Cutting a C₂₀H₁₄ dication with four hexagons into fragments: lower bounds in the Hubbard model

The neutral parent is C₂₀H₁₄, with the SMILES [CH2]C([CH2])=C1C=CC2=C3C(=CC4=CC=CC=C42)C=CC=C13. Its 20 carbons, numbered in that order, have one π orbital each, and the 23 bonds are 1–2–3, 4–5–…–16, 17–18–19–20, 2–4, 4–20, 7–16, 8–20, 9–17 and 11–16. The Hamiltonian is H = −t Σ hᵢⱼ + U Σ nᵢ↑nᵢ↓, where hᵢⱼ = Σσ (c†ᵢσ cⱼσ + h.c.) hops along a bond. Here t = 1 and U = 8, so energies are in units of t.

We bound E₀, the lowest energy of this finite lattice model with 18 π electrons, using interacting pieces of at most six atoms.

Bounds are rounded outwards (lower ones down, upper ones up). Gaps and percentages come from the printed numbers.

From above, the best determinant found, with Sᶻ = 1, gives −7.701 and a matrix-product state of bond dimension 300 gives E₀ ≤ −10.644, with a hopping energy of −16.0. For a lower bound, put xᵢ = nᵢ − 1 and qᵢ = xᵢ²/2. Since Σxᵢ = −2, the on-site terms equal 8Σqᵢ − 8, and any multiple μ(Σxᵢ + 2) can be subtracted. If H is cut into pieces, E₀ is at least the sum of their lowest eigenvalues, each taken over all electron numbers N and spins S (Anderson's bound).

Start with the bonds. Each term is shared equally among those of the 23 pieces that contain it. Here μ = −3.6, which leaves a constant of −0.8. Like pieces share a row.

piece | how many | N, S | energy ≥
−h₁₂ + 8q₁ + (8/3)q₂ + 3.6x₁ + 1.2x₂ | 2 | 2, 0 | −0.775
−h₂₄ + (8/3)(q₂ + q₄) + 1.2(x₂ + x₄) | 7 | 2, 0 | −1.071
−h₄₅ + (8/3)q₄ + 4q₅ + 1.2x₄ + 1.8x₅ | 8 | 2, 0 | −0.953
−h₅₆ + 4(q₅ + q₆) + 1.8(x₅ + x₆) | 6 | 2, 0 | −0.829

So E₀ ≥ −0.8 − 2×0.775 − 7×1.071 − 8×0.953 − 6×0.829 = −22.445. The pieces' ground states disagree: ⟨q₂⟩ is 0.074 in {1, 2} but 0.111 in {2, 4} (the symmetry-averaged trial state has 0.085). Moving a little of a term to the piece where it contributes the higher energy raises the sum.

The next table tunes the shares, then adds a free-electron piece that spans the whole graph (its minimum is −Σ|one-electron levels|), and then lets overlapping pieces trade terms Sᵢ·Sⱼ, xᵢxⱼ and longer hops that cancel in the sum. Each entry has its own tuned μ. A piece that lies inside a larger one is dropped. A linking piece is a bond that those rings miss, with its neighbours if that makes at most six.

pieces | how many | atoms in each | equal | tuned | free piece | trades | gap/hopping energy | seconds
bonds | 23 | 2 | −22.33 | −22.19 | −19.91 | −19.91 | 58% | 5.0
stars (an atom and its neighbours) | 18 | 3–4 | −14.70 | −13.39 | −13.39 | −13.36 | 17% | 12
connected triples | 34 | 3 | −16.41 | −15.55 | −15.55 | −15.17 | 28% | 21
hexagons with linking pieces | 5 | 6 | −12.78 | −12.55 | −12.55 | −12.51 | 12% | 28
connected sets of four | 58 | 4 | −15.96 | −13.08 | −13.08 | −12.99 | 15% | 190
bonds with all their neighbours | 21 | 4–6 | −14.39 | −12.58 | −12.58 | −12.39 | 11% | 120

For the bonds with all their neighbours, the three steps remove 48%, 0% and 5% of the equal shares' gap.

Here is a whole certificate on the hexagons with linking pieces, with the shares from the column “tuned” rounded. Here μ = −2.5, which leaves a constant of −3. A piece's slack is its mean in the trial state less its bound.

piece | copies | N, S | energy ≥ | slack
−(h₁₂ + h₂₃ + h₂₄) − 0.5h₄₅ − 0.7h₄,₂₀ + 8(q₁ + q₂ + q₃) + 5.6q₄ + 1.7q₅ + 1.8q₂₀ + 2.5(x₁ + x₂ + x₃) + 1.7x₄ + 0.5x₅ + 0.6x₂₀ | 1 | 5, 1/2 | −1.591 | 0.235
−0.5(h₄₅ + h₇₈) − 0.3(h₄,₂₀ + h₈,₂₀) − (h₅₆ + h₆₇) + 2.4q₄ + 6.3q₅ + 8q₆ + 3.7q₇ + 2.3q₈ + 1.8q₂₀ + 0.8(x₄ + x₈) + 2x₅ + 2.5x₆ + 1.1x₇ + 0.6x₂₀ | 1 | 5, 1/2 | −1.518 | 0.324
−0.5(h₇₈ + h₁₁,₁₆) − (h₇,₁₆ + h₉,₁₀ + h₁₀,₁₁) − 0.4h₈₉ + 4.3q₇ + 2.4q₈ + 3.7q₉ + 8q₁₀ + 3.9q₁₁ + 4.4q₁₆ + 1.4x₇ + 0.7x₈ + 1.1x₉ + 2.5x₁₀ + x₁₁ + 1.3x₁₆ | 1 | 5, 1/2 | −2.118 | 0.751
−0.6h₈₉ − 0.7h₈,₂₀ − (h₉,₁₇ + h₁₇,₁₈ + h₁₈,₁₉ + h₁₉,₂₀) + 3.3q₈ + 4.3q₉ + 8(q₁₇ + q₁₈ + q₁₉) + 4.4q₂₀ + x₈ + 1.4x₉ + 2.5(x₁₇ + x₁₈ + x₁₉) + 1.3x₂₀ | 1 | 6, 0 | −2.175 | 0.374
−(h₁₁,₁₂ + h₁₂,₁₃ + h₁₃,₁₄ + h₁₄,₁₅ + h₁₅,₁₆) − 0.5h₁₁,₁₆ + 4.1q₁₁ + 8(q₁₂ + q₁₃ + q₁₄ + q₁₅) + 3.6q₁₆ + 1.5x₁₁ + 2.5(x₁₂ + x₁₃ + x₁₄ + x₁₅) + 1.2x₁₆ | 1 | 6, 0 | −2.190 | 0.263

So E₀ ≥ −3 − 1.591 − 1.518 − 2.118 − 2.175 − 2.190 = −12.592. The slacks add up to 1.947, which is this certificate's gap up to rounding, and 39% of that lies in the piece on {7, 8, 9, 10, 11, 16}. The best entry in the table of all the cuts gives −12.39 ≤ E₀ ≤ −10.644.